Exactly solvable pieces for the SU(4) Heisenberg model on the stacked breathing kagome lattice, J = (1, 1/2, 2/3)

SU(4) spins, each with four colours, sit on the infinite stacked breathing kagome lattice (identical layers directly above each other). Its 3D cell has three sites (A1 to A3), and A2(1,−1,0) is A2 shifted by (1,−1,0) cells. Each cell's nine bonds form three symmetry classes:
class 1, J₁ = 1: A1–A2, A1–A3, A2–A3 (in a layer, making triangles)
class 2, J₂ = 1/2: A1–A2(1,−1,0), A1–A3(0,−1,0), A2–A3(−1,0,0) (in a layer, making triangles)
class 3, J₃ = 2/3: A1–A1(0,0,1), A2–A2(0,0,1), A3–A3(0,0,1) (between layers, making chains)
H = Σ J Pᵢⱼ counts each bond once, and Pᵢⱼ swaps two sites' colours. Bound the ground-state energy per site, e.

Decimal bounds are rounded outwards (lower ones down, upper ones up). Gaps and percentages come from the printed numbers.

Let pₖ be the mean of ⟨P⟩ over class k. The classes have 1, 1 and 1 bonds per site, so e = p₁ + (1/2)p₂ + (2/3)p₃. An operator inequality on a small piece, averaged over its symmetry copies, constrains p₁, p₂ and p₃ in any state. Minimizing e under such constraints gives a lower bound. A piece's sites are numbered as listed. The sum C of all swaps within a set equals Σ (column − row) over the boxes of its Young diagram, which has at most four rows, and subsets' diagrams combine by the Littlewood–Richardson rule. Diagrams are given by row lengths, in the order of the C terms.

Single bonds allow −1 ≤ p₁, p₂, p₃ ≤ 1, so e ≥ −13/6, with the optimum p = (−1, −1, −1).

Stars.
(a) On the four-arm star {A1, A2, A3, A1(0,0,1), A1(0,0,−1)}, P₁₂+P₁₃+P₁₄+P₁₅ = C(1…5) − C(2…5) has minimum −3, at [2,1³] [2,1,1] (C = −5, −2), and next −2, for example at [2,2,1] [2,2] (C = −2, 0). Its bonds 1–2, 1–3 (class 1) and 1–4, 1–5 (class 3) give 2p₁ + 2p₃ ≥ −3, which the last optimum's −4 violates.
(b) On the six-arm star {A1, A2, A3, A1(0,0,1), A1(0,0,−1), A3(0,−1,0), A2(1,−1,0)}, P₁₂+P₁₃+P₁₄+P₁₅+P₁₆+P₁₇ = C(1…7) − C(2…7) has minimum −3, at [2³,1] [2³] (C = −6, −3), [3,2,1,1] [3,2,1] (C = −3, 0) and [4,1³] [4,1,1] (C = 0, 3), and next −2. Its bonds 1–2, 1–3 (class 1), 1–6, 1–7 (class 2) and 1–4, 1–5 (class 3) give 2p₁ + 2p₂ + 2p₃ ≥ −3, which the last optimum's −6 violates.
By p₁ ≥ −1, (a) and (b), e = (1/3)p₁ + (1/12)(2p₁ + 2p₃) + (1/4)(2p₁ + 2p₂ + 2p₃) ≥ −1/3 − 1/4 − 3/4 = −4/3, now at p = (−1, 0, −1/2).

Simplices gain nothing, as p = (−1, 0, −1/2) still satisfies both inequalities kept for these pieces: 3p₂ ≥ −3, from equal weights on the triangle {A1, A3(0,−1,0), A2(1,−1,0)}; and 3p₁ ≥ −3, from equal weights on the triangle {A1, A2, A3}.

Complete multipartite pieces gain nothing, as p = (−1, 0, −1/2) still satisfies both inequalities kept for these pieces: 2p₁ + 2p₃ ≥ −4, from equal weights on the square {A1, A2(0,0,1), A2, A1(0,0,1)} (opposite corners first); and 2p₂ + 2p₃ ≥ −4, from equal weights on the square {A1, A3(0,−1,1), A1(0,0,1), A3(0,−1,0)} (opposite corners first).

Pieces with weighted inner bonds gain nothing, as p = (−1, 0, −1/2) still satisfies all 23 inequalities kept for these pieces, which aren't listed here.

Trial states give upper bounds.
A group of n sites, antisymmetrized in n colours, has P = −1 inside. Between groups of n and m sites with s colours in common, ⟨P⟩ = s/(nm).
Colour {A1, A2} with 1,2, {A3, A3(0,0,−1)} with 3,4, {A1(0,0,1), A2(0,0,1)} with 3,4, {A3(0,0,1), A3(0,0,2)} with 1,2, {A1(0,0,2), A2(0,0,2)} with 3,4 and {A1(0,0,3), A2(0,0,3)} with 1,2, and repeat by (1,0,0), (0,1,2) and (0,1,−2). Then p₁ = (4 × (−1) + 8 × 0)/12 = −1/3, p₂ = (8 × 0 + 4 × 1/2)/12 = 1/6 and p₃ = (2 × (−1) + 6 × 0 + 4 × 1/2)/12 = 0, so e ≤ −1/4 = −0.25.
Colour {A1, A2, A3} with 1,2,3, {A1(0,0,1), A2(0,0,1), A3(0,0,1)} with 1,2,4 and {A1(0,0,2), A2(0,0,2), A3(0,0,2)} with 1,3,4, and repeat by (1,0,1), (1,−1,−1) and (0,1,−1). Then p₁ = −1, p₂ = 2/9 and p₃ = 2/9, so e ≤ −20/27 < −0.7407.
Random colours have e = 13/24, and the second state gains 277/216 on that.

Each row keeps the pieces above it, except in the last column. Gaps run from the exact fractions above to the −20/27 of the second state, relative to that gain.
pieces added | inequalities kept for these pieces (the strongest for each left side) | e ≥ | gap | e ≥ from these and single bonds
single bonds | 6 | −2.1667 | 111% | −2.1667
stars | 16 | −1.3334 | 46% | −1.3334
simplices | 2 | −1.3334 | 46% | −2.1667
complete multipartite pieces | 2 | −1.3334 | 46% | −2.1667
pieces with weighted inner bonds | 23 | −1.3334 | 46% | −2.1667
Of the inequalities kept in all rows together, 37 aren't printed above, as no bound in the table needs them.

So −1.3334 ≤ e ≤ −0.7407. The second state leaves slack 0 in p₁ ≥ −1, 13/9 in (a) and 17/9 in (b). Multiplied by 1/3, 1/12 and 1/4, that is 0%, 20% and 80% of the gap of 16/27. With e ≤ −20/27, single bonds and the lettered inequalities force p₁ ≤ 0.352.

Varying J₃ alone also uses:
  2p₁ + 2p₂ ≥ −3, from equal weights on the four-arm star {A1, A2, A3, A3(0,−1,0), A2(1,−1,0)}
The bound is then a broken line:
J₃ | optimal p | e ≥
0 to 1/2 | (−1, −1/2, 0) | −5/4
1/2 to 1 | (−1, 0, −1/2) | −1 − (1/2)J₃
1 to 2 | (−1/2, 0, −1) | −1/2 − J₃